Bounds on He₄H⁷⁺ (line, R = 1.25 bohr) carried over from other molecules

Two electrons move in the continuum around fixed nuclei: He(1), He(2), He(3), He(4) and H lie on a line in that order, with spacing R, where R = 1.25. In atomic units Ĥ = h₁ + h₂ + 1/r₁₂, with h = −∇²/2 − 2/r_He(1) − 2/r_He(2) − 2/r_He(3) − 2/r_He(4) − 1/r_H. Energies omit the nuclear repulsion, 2/1.25 + 3·4/1.25 + 2/2.5 + 2·4/2.5 + 2/3.75 + 4/3.75 + 2/5 = 17.2. The point group is C∞v, of whose rotations about the z axis only multiples of 45° are used to sort the states. How well do certified results for other charges and sizes bound the energy E of its lowest singlet and triplet, with no new integral?

Bounds are rounded outwards (lower ones down, upper ones up), with L/κ and its weighted sum rounded down. Percentages come from the printed numbers.

Let another molecule have the certified lower bound L, and fit on some of these centres when enlarged κ times. Scaling gives κT − ΣZ/r + 1/r₁₂ ≥ L/κ with its charges Z, where T is the kinetic energy. From a library of solved molecules of comparable charge and size, a linear program picks some, with weights w that use no more repulsion than Ĥ has (Σw ≤ 1), and leave a share t = 1 − Σwκ ≥ 0 of T. If charges totalling z are still missing, they and tT are bounded like a hydrogenic atom, which costs z²/t for singlets and 5z²/(8t) for triplets. Then E is at least Σ wL/κ less that cost. Each row names a molecule, its charges and the centres that it is put on, and κ is the first two centres' distance here over that in the molecule (rounded up if irrational).

singlets of diatomics | L | κ | Z at He(1) | Z at He(2) | Z at He(3) | Z at He(4) | Z at H | L/κ | w
C₂¹⁰⁺ (6, 6) on He(1), He(2) | −44.857 | 1.25/1.25 = 1 | 6 | 6 | 0 | 0 | 0 | −44.857 | 1/12
C₂¹⁰⁺ (6, 6) on He(4), H | −44.857 | 1.25/1.25 = 1 | 0 | 0 | 0 | 6 | 6 | −44.857 | 1/12
N₂¹²⁺ (7, 7) on He(1), He(3) | −57.682 | 2.5/1.5 = 5/3 | 7 | 0 | 7 | 0 | 0 | −34.610 | 3/14
N₂¹²⁺ (7, 7) on He(2), He(4) | −57.682 | 2.5/1.5 = 5/3 | 0 | 7 | 0 | 7 | 0 | −34.610 | 3/14
N₂¹²⁺ (7, 7) on He(3), H | −57.682 | 2.5/1.5 = 5/3 | 0 | 0 | 7 | 0 | 7 | −34.610 | 1/14
weighted sum |  | 1 | 2 | 2 | 2 | 2 | 1 | −24.7812 | 2/3

No charge is missing, so E ≥ −24.7812.

singlets of up to four centres | L | κ | Z at He(1) | Z at He(2) | Z at He(3) | Z at He(4) | Z at H | L/κ | w
Be₃¹⁰⁺ (4, 4, 4) on He(1), He(3), H | −27.140 | 2.5/1.25 = 2 | 4 | 0 | 4 | 0 | 4 | −13.570 | 1/12
He₄⁶⁺ (2, 2, 2, 2) on He(1), He(2), He(4), H | −9.949 | 1.25/1.25 = 1 | 2 | 2 | 0 | 2 | 2 | −9.949 | 1/12
He₄⁶⁺ (2, 2, 2, 2) on He(1), He(2), He(3), He(4) | −11.677 | 1.25/1.25 = 1 | 2 | 2 | 2 | 2 | 0 | −11.677 | 1/18
He₄⁶⁺ (2, 2, 2, 2) on He(1), He(2), He(3), He(4) | −8.660 | 1.25/2 = 0.625 | 2 | 2 | 2 | 2 | 0 | −13.856 | 4/9
Li₂He₂⁸⁺ (3, 2, 2, 3) on He(1), He(2), He(3), He(4) | −17.565 | 1.25/1 = 1.25 | 3 | 2 | 2 | 3 | 0 | −14.052 | 1/6
Li₂He₂⁸⁺ (3, 2, 2, 3) on He(2), He(3), He(4), H | −17.565 | 1.25/1 = 1.25 | 0 | 3 | 2 | 2 | 3 | −14.052 | 1/6
weighted sum |  | 1 | 2 | 2 | 2 | 2 | 1 | −13.4509 | 1

No charge is missing, so E ≥ −13.4509.

singlets of up to five centres | L | κ | Z at He(1) | Z at He(2) | Z at He(3) | Z at He(4) | Z at H | L/κ | w
He₄⁶⁺ (2, 2, 2, 2) on He(1), He(2), He(3), He(4) | −11.677 | 1.25/1.25 = 1 | 2 | 2 | 2 | 2 | 0 | −11.677 | 0.5
He₅⁸⁺ (2, 2, 2, 2, 2) on He(1), He(2), He(3), He(4), H | −13.269 | 1.25/1.25 = 1 | 2 | 2 | 2 | 2 | 2 | −13.269 | 0.5
weighted sum |  | 1 | 2 | 2 | 2 | 2 | 1 | −12.4730 | 1

No charge is missing, so E ≥ −12.4730. From above, the library's best singlet trial function for this shape, that of He₅⁸⁺ (2, 2, 2, 2, 2) on He(1), He(2), He(3), He(4), H, with κ = 1, has T ≤ 3.980, 1/r₁₂ ≤ 0.723 and Σ1/r ≥ 1.008 at He(1)/H, 2.144 at He(2)/He(4) and 2.679 at He(3), so E ≤ 3.980 + (0.723 − 3·1.008 − 4·2.144 − 2·2.679) ≤ −12.255.

triplets of diatomics | L | κ | Z at He(1) | Z at He(2) | Z at He(3) | Z at He(4) | Z at H | L/κ | w
C₂¹⁰⁺ (6, 6) on He(1), He(2) | −44.837 | 1.25/1.25 = 1 | 6 | 6 | 0 | 0 | 0 | −44.837 | 1/12
C₂¹⁰⁺ (6, 6) on He(4), H | −44.837 | 1.25/1.25 = 1 | 0 | 0 | 0 | 6 | 6 | −44.837 | 1/12
N₂¹²⁺ (7, 7) on He(1), He(3) | −57.681 | 2.5/1.5 = 5/3 | 7 | 0 | 7 | 0 | 0 | −34.609 | 3/14
N₂¹²⁺ (7, 7) on He(2), He(4) | −57.681 | 2.5/1.5 = 5/3 | 0 | 7 | 0 | 7 | 0 | −34.609 | 3/14
N₂¹²⁺ (7, 7) on He(3), H | −57.681 | 2.5/1.5 = 5/3 | 0 | 0 | 7 | 0 | 7 | −34.609 | 1/14
weighted sum |  | 1 | 2 | 2 | 2 | 2 | 1 | −24.7774 | 2/3

No charge is missing, so E ≥ −24.7774.

triplets of up to four centres | L | κ | Z at He(1) | Z at He(2) | Z at He(3) | Z at He(4) | Z at H | L/κ | w
Be₃¹⁰⁺ (4, 4, 4) on He(1), He(3), H | −26.610 | 2.5/1.25 = 2 | 4 | 0 | 4 | 0 | 4 | −13.305 | 1/28
Li₃He⁹⁺ (3, 3, 2, 3) on He(1), He(2), He(4), H | −18.131 | 1.25/1 = 1.25 | 3 | 3 | 0 | 2 | 3 | −14.505 | 1/7
He₄⁶⁺ (2, 2, 2, 2) on He(1), He(2), He(3), He(4) | −11.301 | 1.25/1.25 = 1 | 2 | 2 | 2 | 2 | 0 | −11.301 | 2/21
He₄⁶⁺ (2, 2, 2, 2) on He(1), He(2), He(3), He(4) | −8.578 | 1.25/2 = 0.625 | 2 | 2 | 2 | 2 | 0 | −13.725 | 4/21
Li₃He⁹⁺ (3, 3, 2, 3) on He(2), He(3), He(4), H | −20.178 | 1.25/1 = 1.25 | 0 | 3 | 3 | 2 | 3 | −16.143 | 1/7
Li₃He⁹⁺ (3, 3, 2, 3) on He(4), He(3), He(2), He(1) | −20.178 | 1.25/1 = 1.25 | 3 | 2 | 3 | 3 | 0 | −16.143 | 2/7
weighted sum |  | 1 | 2 | 2 | 2 | 2 | 1 | −13.1564 | 25/28

No charge is missing, so E ≥ −13.1564.

triplets of up to five centres | L | κ | Z at He(1) | Z at He(2) | Z at He(3) | Z at He(4) | Z at H | L/κ | w
He₄⁶⁺ (2, 2, 2, 2) on He(1), He(2), He(3), He(4) | −11.301 | 1.25/1.25 = 1 | 2 | 2 | 2 | 2 | 0 | −11.301 | 0.5
He₅⁸⁺ (2, 2, 2, 2, 2) on He(1), He(2), He(3), He(4), H | −13.024 | 1.25/1.25 = 1 | 2 | 2 | 2 | 2 | 2 | −13.024 | 0.5
weighted sum |  | 1 | 2 | 2 | 2 | 2 | 1 | −12.1625 | 1

No charge is missing, so E ≥ −12.1625. From above, the library's best triplet trial function for this shape, that of He₅⁸⁺ (2, 2, 2, 2, 2) on He(1), He(2), He(3), He(4), H, with κ = 1, has T ≤ 4.422, 1/r₁₂ ≤ 0.487 and Σ1/r ≥ 1.131 at He(1)/H, 2.271 at He(2)/He(4) and 2.159 at He(3), so E ≤ 4.422 + (0.487 − 3·1.131 − 4·2.271 − 2·2.159) ≤ −11.886.

Solving this system directly shows the losses. In brackets is each bound's distance from the direct upper bound, relative to the ionization energy (the ion's ground energy, from a separate trial function, less this level's upper bound: −6.667 + 12.406 = 5.739 for ¹Σ⁺, −6.667 + 12.080 = 5.413 for ³Σ⁺):

spin | direct enclosure | direct, without electron repulsion | carried lower bounds | carried upper bound
singlet | [−12.40783, −12.40650] | −13.342 (16%) | −24.7812 (216%), −13.4509 (18%), −12.4730 (1.2%) | −12.255 (2.6%)
triplet | [−12.080987, −12.080077] | −12.641 (10%) | −24.7774 (235%), −13.1564 (20%), −12.1625 (1.5%) | −11.886 (3.6%)

The carried bounds alone put the triplet at least 0.0925 above the singlet.